The best shape of cluster for the spinless t–V model on the Shastry–Sutherland lattice at n = 1/2

Spinless fermions move on an infinite two-dimensional lattice with sites A, B, C and D in each cell. Each cell's bonds, with the far end's cell offset in brackets, are of two types:
  α (sides): A–B, A–C, B–D, C–D, B–A(1,0), D–C(1,0), C–A(0,1), D–B(0,1), with t = 1
  β (dimers): A–D, B–C(1,−1), with t = 2
Each site has five bonds.

  H = Σ_bonds [−t T_ij + V q_i q_j],

with T_ij = c†_i c_j + h.c. and q_i = n_i − ½. Here V = 1. There are n = 1/2 fermions per site, or 2 per cell, and e is the ground-state energy per site.

Which of these clusters of five sites gives the highest lower bound on e? Sites are named by position, so B10 is site B of cell (1,0).
  (a) B01 D01 C10 D10 B11
  (b) A00 B00 B01 A10 C10
  (c) A00 B00 D00 B01 A10
  (d) B00 C00 D00 B01 C10
  (e) A00 B00 D00 A10 D10
  (f) A01 B01 D01 C10 C11
  (g) A00 B00 D00 A10 C10
  (h) A01 B01 C01 D01 C10
  (i) A00 B00 D00 B01 C10

Bounds are rounded outwards (lower ones down, upper ones up). Gaps come from the printed numbers.

Averaging a ground state over the lattice's symmetries keeps its energy and gives equivalent terms equal means. All sites are equivalent. So if a cluster operator h has the same total coefficient, for each type of term, as one cell of H − μ Σ q_i, then 4e = ⟨h⟩, which is at least the lowest level λ of h over all sectors of particle number. Each bound has its own best μ, and a cluster's means refer to a mixture of the lowest states of h with the right density. A cell has eight α bonds and two β bonds, so with the sites numbered as listed, equal weights are:
cluster | bonds | shape | weight of a bond (α, β) | of a site
(a) | α 12 34 45, β 13 | path | 8/3, 2 | 4/5
(b) | α 12 24 45, β 35 | path | 8/3, 2 | 4/5
(c) | α 12 23 25 34, β 13 | triangle, two dangling sites | 2, 2 | 4/5
(d) | α 13 23 34 35, β 45 | triangle, two dangling sites | 2, 2 | 4/5
(e) | α 12 23 24, β 13 45 | triangle, two dangling sites | 8/3, 1 | 4/5
(f) | α 12 23 35, β 13 24 | triangle, two dangling sites | 8/3, 1 | 4/5
(g) | α 12 23 24 35 45, β 13 | triangle, 4-ring | 8/5, 2 | 4/5
(h) | α 12 13 24 34, β 14 25 | two triangles, one dangling site | 2, 1 | 4/5
(i) | α 12 23 34 35, β 13 45 | two triangles | 2, 1 | 4/5

Upper bounds come from trial states. Uncorrelated sites, filled at random, have energy 0. A Hartree–Fock state with about equal densities on all sites gives e ≤ −1.3524. Separate strips holding 13/15 of the bonds, in matrix-product states of bond dimension 50, give e ≤ −1.3166. A gap is the distance from a lower bound to −1.3524, relative to the energy 1.3524 gained over the uncorrelated sites.

Each bound is at its best μ. N lists the particle numbers in one optimal mixture, with uncertified probabilities.
cluster | equal weights | optimized weights | gap | N | seconds
(a) | −2.3575 | −2.3035 | 70% | 2 (0.50), 3 (0.50) | <0.1
(b) | −2.4166 | −2.3373 | 73% | 2 (0.50), 3 (0.50) | <0.1
(c) | −2.0421 | −1.7101 | 26% | 2 (0.50), 3 (0.50) | <0.1
(d) | −2.0963 | −1.6990 | 26% | 2 (0.626), 3 (0.249), 4 (0.125) | <0.1
(e) | −1.9280 | −1.7104 | 26% | 1 (0.01), 2 (0.50), 3 (0.46), 4 (0.03) | <0.1
(f) | −2.0168 | −1.7176 | 27% | 2 (0.50), 3 (0.50) | <0.1
(g) | −1.9579 | −1.6872 | 25% | 2 (0.50), 3 (0.50) | <0.1
(h) | −1.7149 | −1.5418 | 14% | 2 (0.50), 3 (0.50) | <0.1
(i) | −1.7359 | −1.6645 | 23% | 2 (0.54), 3 (0.42), 4 (0.04) | <0.1

Cluster (h) is best either way. Here a cluster with more bonds always gives the better optimized bound. Reweighting helps (d) most, by 0.3973.

The weights of (b), at μ = 0, round to
  h = −1.29 T_12 − 2.43 T_24 − 4.28 T_45 − 4 T_35 + 1.31 q_1 q_2 + 1.9 q_2 q_4 + 4.79 q_4 q_5 + 2 q_3 q_5.
With 0, 1, 2, … fermions the lowest levels are about 2.50, −6.59, −9.349, −9.349, −6.59, 2.50. The proved minimum gives e ≥ −9.3489/4 ≥ −2.3373.

The weights of (i), at μ = 2.47, round to
  h = −2.82 T_12 − 3.79 T_23 − 1.39(T_34 + T_35)/2 − 4.09 T_13 + 0.09 T_45 + 0.47 q_1 q_2 + 0.94 q_2 q_3 + 6.59(q_3 q_4 + q_3 q_5)/2 − 0.08 q_1 q_3 + 2.08 q_4 q_5 − 2.94 q_1 − 2.92 q_2 − 3.31 q_3 − 0.71(q_4 + q_5)/2.
The levels are about 7.44, −4.82, −6.658, −6.660, −6.657, −2.44. The proved minimum gives e ≥ −6.6598/4 ≥ −1.6650. A separate certificate, not shown, has less rounded coefficients, and its own minimum over all particle numbers gives −1.6645.

For (h), at μ = 2, h is the sum over rows of the coefficient times the average of the operators.
operators | equal share | mean at equal shares (uncertified) | optimized coefficient, rounded
T_ij on α bonds, total −8:
  T_12, T_24 | 1/2 | 0.43 | −4.21
  T_13, T_34 | 1/2 | 0.47 | −3.79
T_ij on β bonds, total −4:
  T_14 | 1/2 | 0.61 | −2.78
  T_25 | 1/2 | 0.63 | −1.22
q_i q_j on α bonds, total 8:
  q_1 q_2, q_2 q_4 | 1/2 | −0.07 | 5.87
  q_1 q_3, q_3 q_4 | 1/2 | −0.09 | 2.13
q_i q_j on β bonds, total 2:
  q_1 q_4 | 1/2 | −0.06 | 3.16
  q_2 q_5 | 1/2 | −0.10 | −1.16
q_i, total −8:
  q_1, q_4 | 2/5 | −0.19 | −6.5
  q_2 | 1/5 | 0.09 | −0.78
  q_3 | 1/5 | 0.16 | −0.69
  q_5 | 1/5 | 0.14 | −0.03
The levels are about 6.50, −4.94, −6.168, −6.168, −5.43, −1.50. The proved minimum gives e ≥ −6.1679/4 ≥ −1.5420. A separate certificate with less rounded coefficients gives −1.5418. Equal weights let ⟨q_3⟩ exceed ⟨q_1⟩ by 0.35, and the optimum brings both to about 0.00.

The gap 0.1894 of (h) splits among the terms of H by the difference of their uncertified means:
term | coefficient per site | mean in the bound | in the best trial state | part of the gap
T_ij on α bonds | −2 | 0.40460 | 0.23359 | 0.3420
T_ij on β bonds | −1 | 0.55947 | 0.78166 | −0.2222
q_i q_j on α bonds | 2 | −0.06602 | −0.01364 | 0.1048
q_i q_j on β bonds | 0.5 | −0.08209 | −0.15275 | −0.0353
These approximate parts add up to 0.1893.

Two shapes can share H, each adding its own λ. Pairing (h) with (a), (b), (c), (d), (e), (f), (g) or (i) gains nothing at this precision.

Result: −1.5418 ≤ e ≤ −1.3524, a gap of 14%. The lower bound comes from the separate certificate for cluster (h).

With V tripled, the optimized bounds become (a) −3.0507, (b) −3.0804, (c) −2.1437, (d) −2.1141, (e) −2.1441, (f) −2.2154, (g) −2.0872, (h) −1.9611 and (i) −2.0308, so the lead is unchanged.